Relaxation rate of a birth–death process with division

A count n = 0, 1, 2, … rises by one at rate b(n) = 16 + 4n (inflow + division) and falls by one at rate d(n) = n + 0.1n(n − 1) + 0.05n(n − 1)(n − 2) (decay + pairwise competition + three-body loss). Bound the generator's gap Δ, with no cut-off on n.

Bounds are rounded outwards (lower ones down, upper ones up), and the constant B in Hardy's inequality is rounded up. Percentages come from the printed bounds.

For any observable f, the differences f(n+1) − f(n) decay under a tridiagonal matrix whose row n is −d(n), a(n) = b(n) + d(n+1), −b(n+1). Constants drop out, so its lowest level is Δ. A positive trial vector with successive ratios v(n) gives Chen's Barta-type bound Δ ≥ inf κ(n), κ = a(n) − d(n)/v(n−1) − b(n+1)v(n).
With v = 1, κ = 0.15n² + 0.05n − 3, and runs −3, −2.8, −2.3, −1.5, −0.4, 1, …. Its least value is at n = 0, and gives no bound.

From π(n+1)/π(n) = b(n)/d(n+1), the equilibrium π runs 1.9×10⁻⁶, 0.000031, 0.00028, 0.0017, 0.0075, 0.024, 0.057, 0.106, 0.153, 0.178, 0.168, 0.132, 0.087, 0.048, 0.023, 0.0097, 0.0036, …, with median 9. Hardy's inequality gives Δ ≥ 1/(4B), where B is the largest product of a tail's probability and the resistance Σ1/(πb) between it and the median. From the unrounded π, the largest on each side are 0.09084 × 0.7861 for n ≤ 6 and 0.3046 × 0.2146 for n ≥ 11. So Δ ≥ 1/(4 × 0.0715) ≥ 3.49.

To force κ ≥ x, take p(n) = b(n+1)v(n) from the pivots p(n) = a(n) − x − b(n)d(n)/p(n−1):
n | b | d | a | p at x = 8.5, rounded down | at 8.6, up
0 | 16 | 0 | 17 | 8.5 | 8.4
1 | 20 | 1 | 22.2 | 11.34 | 11.22
2 | 24 | 2.2 | 27.9 | 14.74 | 14.6
3 | 28 | 3.9 | 34.4 | 18.49 | 18.33
4 | 32 | 6.4 | 42 | 22.42 | 22.23
5 | 36 | 10 | 51 | 26.44 | 26.21
6 | 40 | 15 | 61.7 | 30.5 | 30.21
7 | 44 | 21.7 | 74.4 | 34.59 | 34.2
8 | 48 | 30.4 | 89.4 | 38.71 | 38.14
9 | 52 | 41.4 | 107 | 42.88 | 41.96
10 | 56 | 55 | 127.5 | 47.17 | 45.5
11 | 60 | 71.5 | 151.2 | 51.75 | 48.32
12 | 64 | 91.2 | 178.4 | 57.11 | 49.01
13 | 68 | 114.4 | 209.4 | 64.68 | 42.08
14 | 72 | 141.4 | 244.5 | 78.59 | −6.039
15 | 76 | 172.5 | 284 | – | –
As p(14) ≥ b(15), continue with v = 1. Then κ(15 + j) − 8.5 ≥ 0.15j² + 4.55j + 23 ≥ 0, so Δ ≥ 8.5. The pivot −6.039 shows that a finite block has a level at or below 8.6, so Δ ≤ 8.6.

The same two tests, with x optimized:
pivots kept | tail v | Δ ≥ | Δ ≤ | width over the best upper bound | seconds
3 | 1 | none | 13.3 | – | 0.04
6 | 1 | 0.559 | 11.7 | 131% | 0.04
9 | 1 | 4.91 | 10.5 | 66% | 0.04
11 | 1 | 7.33 | 9.50 | 25% | 0.04
14 | 1 | 8.459 | 8.68 | 2.6% | 0.05
17 | 1 | 8.5319 | 8.5400 | 0.095% | 0.05
20 | 1 | 8.53376 | 8.53387 | 0.0013% | 0.05

So 8.53376 ≤ Δ ≤ 8.53387, a width of 0.0013% of the upper bound. Hardy reaches 41% of that bound. The test function n has ⟨b⟩/Var n ≈ 53.7/5.03, about 1.25 times that bound (uncertified).